Exactly solvable pieces for the SU(3) Heisenberg model on a modulated triangular lattice, J = (1, 1/3, 1/2)

SU(3) spins, each with three colours, sit on an infinite triangular lattice with a periodic pattern of couplings. Its 2D cell has two sites (A, B), and A(1,0) is A shifted by (1,0) cells. Each cell's six bonds form three symmetry classes:
class 1, J₁ = 1: A–A(1,0) (making chains)
class 2, J₂ = 1/3: B–B(1,0) (making chains)
class 3, J₃ = 1/2: A–B, A–B(1,0), A–B(0,1), A–B(1,1) (making a connected net)
H = Σ J Pᵢⱼ counts each bond once, and Pᵢⱼ swaps two sites' colours. Bound the ground-state energy per site, e.

Decimal bounds are rounded outwards (lower ones down, upper ones up). Gaps and percentages come from the printed numbers.

Let pₖ be the mean of ⟨P⟩ over class k. The classes have 1/2, 1/2 and 2 bonds per site, so e = (1/2)p₁ + (1/6)p₂ + p₃. An operator inequality on a small piece, averaged over its symmetry copies, constrains p₁, p₂ and p₃ in any state. Minimizing e under such constraints gives a lower bound. A piece's sites are numbered as listed. The sum C of all swaps within a set equals Σ (column − row) over the boxes of its Young diagram, which has at most three rows, and subsets' diagrams combine by the Littlewood–Richardson rule. Diagrams are given by row lengths, in the order of the C terms.

Single bonds allow −1 ≤ p₁, p₂, p₃ ≤ 1, so e ≥ −5/3, with the optimum p = (−1, −1, −1).

Stars.
(a) On the four-arm star {A, B, A(1,0), A(−1,0), B(1,0)}, P₁₂+P₁₃+P₁₄+P₁₅ = C(1…5) − C(2…5) has minimum −2, at [2,2,1] [2,2] (C = −2, 0) and [3,1,1] [3,1] (C = 0, 2), and next −1, at [4,1] [4] (C = 5, 6). Its bonds 1–3, 1–4 (class 1) and 1–2, 1–5 (class 3) give 2p₁ + 2p₃ ≥ −2, which the last optimum's −4 violates.
(b) The four-arm star {B, A, A(−1,0), B(1,0), B(−1,0)} has the levels of (a). Its bonds 1–4, 1–5 (class 2) and 1–2, 1–3 (class 3) give 2p₂ + 2p₃ ≥ −2, which the last optimum's −4 violates.
(c) On the six-arm star {A, B, A(1,0), A(−1,0), B(1,0), B(0,1), B(1,1)}, P₁₂+P₁₃+P₁₄+P₁₅+P₁₆+P₁₇ = C(1…7) − C(2…7) has minimum −2, at [3,3,1] [3,3] (C = 1, 3), [4,2,1] [4,2] (C = 3, 5) and [5,1,1] [5,1] (C = 7, 9), and next −1. Its bonds 1–3, 1–4 (class 1) and 1–2, 1–5, 1–6, 1–7 (class 3) give 2p₁ + 4p₃ ≥ −2, which the last optimum's −6 violates.
By (a), (b) and (c), e = (1/12)(2p₁ + 2p₃) + (1/12)(2p₂ + 2p₃) + (1/6)(2p₁ + 4p₃) ≥ −1/6 − 1/6 − 1/3 = −2/3, now at p = (−1, −1, 0).

Simplices gain nothing, as p = (−1, −1, 0) still satisfies both inequalities kept for these pieces: p₁ + 2p₃ ≥ −3, from equal weights on the triangle {A, B, A(−1,0)}; and p₂ + 2p₃ ≥ −3, from equal weights on the triangle {A, B, B(1,0)}.

Complete multipartite pieces.
(d) On the square {A, B, A(−1,0), B(1,0)} (opposite corners first), P₁₃+P₁₄+P₂₃+P₂₄ = C(1…4) − C(3,4) − C(1,2) has minimum −2, at [2,1,1] [2] [1,1] (C = −2, 1, −1) and [2,2] [2] [2] (C = 0, 1, 1), up to swapping like groups of sites, and next 0, for example at [2,1,1] [1,1] [1,1] (C = −2, −1, −1). Its bonds 1–3 (class 1), 2–4 (class 2) and 1–4, 2–3 (class 3) give p₁ + p₂ + 2p₃ ≥ −2, which the last optimum's −2 just meets.
They gain nothing, as p = (−1, −1, 0) still satisfies both inequalities kept for these pieces. The other is 4p₃ ≥ −2, from equal weights on the square {A, A(1,0), B(1,0), B(1,1)} (opposite corners first).

Pieces with weighted inner bonds gain nothing, as p = (−1, −1, 0) still satisfies all 63 inequalities kept for these pieces, which aren't listed here.

Trial states give upper bounds.
A group of n sites, antisymmetrized in n colours, has P = −1 inside. Between groups of n and m sites with s colours in common, ⟨P⟩ = s/(nm).
Colour {A, A(1,0)} with 1,2, {B, B(1,0)} with 2,3, {A(0,1), A(1,1)} with 1,3 and {B(0,1), B(1,1)} with 2,3, and repeat by (2,1) and (2,−1). Then p₁ = (2 × (−1) + 2 × 1/4)/4 = −3/8, p₂ = (2 × (−1) + 2 × 1/2)/4 = −1/4 and p₃ = 1/4, so e ≤ 1/48 < 0.0209.
Colour {A, A(1,0), B(1,0)} with 1,2,3 and {B, A(−1,0), B(−1,0)} with 1,2,3, and repeat by (2,−1) and (1,1). Then p₁ = (−1 + 2 × 1/3)/3 = −1/9, p₂ = (−1 + 2 × 1/3)/3 = −1/9 and p₃ = (4 × (−1) + 8 × 1/3)/12 = −1/9, so e ≤ −5/27 < −0.1851.
Random colours have e = 5/9, and the second state gains 20/27 on that.

Each row keeps the pieces above it, except in the last column. Gaps run from the exact fractions above to the −5/27 of the second state, relative to that gain.
pieces added | inequalities kept for these pieces (the strongest for each left side) | e ≥ | gap | e ≥ from these and single bonds
single bonds | 6 | −1.6667 | 200% | −1.6667
stars | 11 | −0.6667 | 65% | −0.6667
simplices | 2 | −0.6667 | 65% | −1.6667
complete multipartite pieces | 2 | −0.6667 | 65% | −1.0000
pieces with weighted inner bonds | 63 | −0.6667 | 65% | −0.8750
The last column also rests on:
  2p₁ + p₂ + 5p₃ ≥ −4, from weights 2 (3–4, 3–5) and 1 (1–2, 1–3, 1–4, 1–5) on the 5-site piece {B, A(0,−1), A(−1,0), A, B(−1,0)}
  2p₁ + 8p₃ ≥ −4, from weights 1 (1–2, 1–3, 1–4, 1–5, 1–6, 1–7, 2–3, 2–4, 5–6, 5–7) on the 7-site piece {A, A(1,0), B(1,0), B(1,1), A(−1,0), B, B(0,1)}
  for complete multipartite pieces, e = (1/3)p₁ + (1/6)(p₁ + p₂ + 2p₃) + (1/6)(4p₃) ≥ −1/3 − 1/3 − 1/3 = −1
  for pieces with weighted inner bonds, e = (1/8)p₁ + (1/6)(2p₁ + p₂ + 5p₃) + (1/48)(2p₁ + 8p₃) ≥ −1/8 − 2/3 − 1/12 = −7/8
Of the inequalities kept in all rows together, 69 aren't printed above, as no bound in the table needs them.

So −0.6667 ≤ e ≤ −0.1851. The second state leaves slack 14/9 in (a), 14/9 in (b) and 4/3 in (c). Multiplied by 1/12, 1/12 and 1/6, that is 27%, 27% and 46% of the gap of 13/27. With e ≤ −5/27, single bonds and the lettered inequalities force p₃ ≤ 0.482.

With unweighted pieces alone, the bound depends on the number of colours as follows:
colours | inequalities that decide | e ≥
2 | 2p₂ ≥ −1 (two-arm star); p₁ + 2p₃ ≥ 0 (triangle) | −1/12
3 | 2p₁ + 2p₃ ≥ −2 (four-arm star); 2p₂ + 2p₃ ≥ −2 (four-arm star); 2p₁ + 4p₃ ≥ −2 (six-arm star) | −2/3
4 | p₂ ≥ −1 (bond); 2p₁ + 4p₃ ≥ −3 (six-arm star) | −11/12
5 | p₂ ≥ −1 (bond); 2p₁ + 4p₃ ≥ −4 (six-arm star) | −7/6
6 | p₂ ≥ −1 (bond); 2p₁ + 4p₃ ≥ −5 (six-arm star) | −17/12
8 | p₁ ≥ −1 (bond); p₂ ≥ −1 (bond); p₃ ≥ −1 (bond) | −5/3